Certified correlations of the spin-(1, ½) Heisenberg ladder with staggered dimerization

Each cell n ∈ ℤ has spins aₙ and bₙ of lengths 1 and ½ (ħ = 1), and

H = Σₙ [−bₙ·aₙ₊₁ + 0.25 aₙ·bₙ₊₁ + 0.5 aₙ·bₙ].

Bound the mean of O = aₙ·aₙ₊₁, averaged over n, in every ground state, and then other correlations.

Bounds, including those on probabilities, are rounded outwards (lower ones down, upper ones up). Widths and probabilities come from the printed bounds.

The spectrum of O runs from −2 to 1. A matrix-product state of bond dimension χ = 48 has energy at most U = −0.8063 per cell. A ground state of H is a trial state for H + tΣₙO, so if that operator's energy is at least L(t), then t⟨O⟩ ≥ L(t) − U.

For t = 0.25, that operator is the sum of the translates of

K = −0.6 b₁·a₂ − 0.4 b₂·a₃ + 0.25 a₁·b₂ + 0.15 a₁·b₁ + 0.35 a₂·b₂ + 0.15 a₁·a₂ + 0.1 a₂·a₃.

The lowest sectors of K begin at −1.095 for total spin 0, −1.1033 for 1 and −0.860 for 2. So ⟨O⟩ ≥ (−1.104 + 0.8063)/0.25 ≥ −1.191.

For t = −0.25, take

K = −b₁·a₂ + 0.25 a₁·b₂ + 0.4 a₁·b₁ + 0.1 a₂·b₂ − 0.25 a₁·a₂.

The sectors of K begin at (7 − √201)/16 ≈ −0.449 for total spin 0, −0.854 for 1, −0.840 for 2 and −0.375 for 3. So ⟨O⟩ ≤ (−0.854 + 0.8063)/(−0.25) ≤ 0.191.

Averaged over translations, any state's density matrix on the consecutive sites b₁, a₂, b₂, a₃, b₃, a₄, b₄, a₅, b₅ (written b₁…b₅) has equal marginals on its first and last seven spins. Minimizing the energy over all such matrices, at round values of t picked with hindsight from the optimization below, gives:

t | L(t) | ⟨O⟩
−0.1 | −0.7821 | ≤ −0.242
−0.05 | −0.7937 | ≤ −0.252
−0.02 | −0.80578 | ≤ −0.026
0.02 | −0.82896 | ≥ −1.133
0.05 | −0.8516 | ≥ −0.906
0.1 | −0.9002 | ≥ −0.939

With t optimized for each side, and shown rounded, the interval closes as follows. Each row rests on separate certificates, which are not printed. Widths are fractions of the operator's spectral range.

best cluster tried of each length, by L(0) | L(0) | best t (lower, upper) | ⟨O⟩ | width | time
a₁…b₂ | −0.877 | 0.363, −0.2266 | −1.633 to 0.168 | 60% | 0.4 s
a₁…a₃ | −0.846 | 0.132, −0.1355 | −1.133 to −0.087 | 35% | 0.1 s
a₁…b₃ | −0.843 | 0.1016, −0.1361 | −1.061 to −0.095 | 32% | 0.2 s
a₁…a₄ | −0.822 | 0.0728, −0.139 | −0.951 to −0.096 | 29% | 0.3 s
b₁…a₅ | −0.819 | 0.0686, −0.139 | −0.918 to −0.096 | 27% | 0.9 s
b₁…b₅ | −0.8163 | 0.0629, −0.0669 | −0.895 to −0.265 | 21% | 6 s

Without any U, b₁…b₅ allows −1.501 to 1; with U = −0.695 (χ = 1), −1.348 to 0.366; with U = −0.766 (χ = 2), −1.243 to 0.085; with U = −0.793 (χ = 4), −1.068 to −0.110; with U = −0.8012 (χ = 8), −0.968 to −0.197.

The same method bounds other means. The last two columns, from the density matrix that gives L(0) and from the trial state, are uncertified.

operator | spectral range | proved on b₁…b₅ | width | at L(0) | trial state
bₙ·aₙ₊₁ | 1.5 | 0.390 to 0.481 | 6.1% | 0.444 | 0.441
aₙ·bₙ₊₁ | 1.5 | −0.493 to 0.071 | 38% | −0.224 | −0.123
aₙ·bₙ | 1.5 | −0.782 to −0.453 | 22% | −0.632 | −0.668
aₙ·aₙ₊₁ | 3 | −0.895 to −0.265 | 21% | −0.579 | −0.646
bₙ·bₙ₊₁ | 1 | −0.207 to −0.055 | 15% | −0.131 | −0.146
bₙ·aₙ₊₂ | 1.5 | −0.313 to 0.153 | 31% | −0.071 | −0.121
aₙ·aₙ₊₂ | 3 | −1.133 to −0.081 | 35% | −0.698 | −0.451
bₙ·bₙ₊₂ | 1 | −0.257 to −0.004 | 25% | −0.142 | −0.088
aₙ·bₙ₊₂ | 1.5 | 0.135 to 0.477 | 23% | 0.373 | 0.273

These averages over n have consequences. The spins bₙ and aₙ₊₁ add up to ½ with mean probability 1.2 to 7.4%. The spins aₙ and bₙ₊₁ add up to ½ with mean probability 28.6 to 66.2%. The spins aₙ and bₙ add up to ½ with mean probability 63.5 to 85.5%. The signs of ⟨aₙ·bₙ₊₁⟩ and ⟨bₙ·aₙ₊₂⟩ stay open.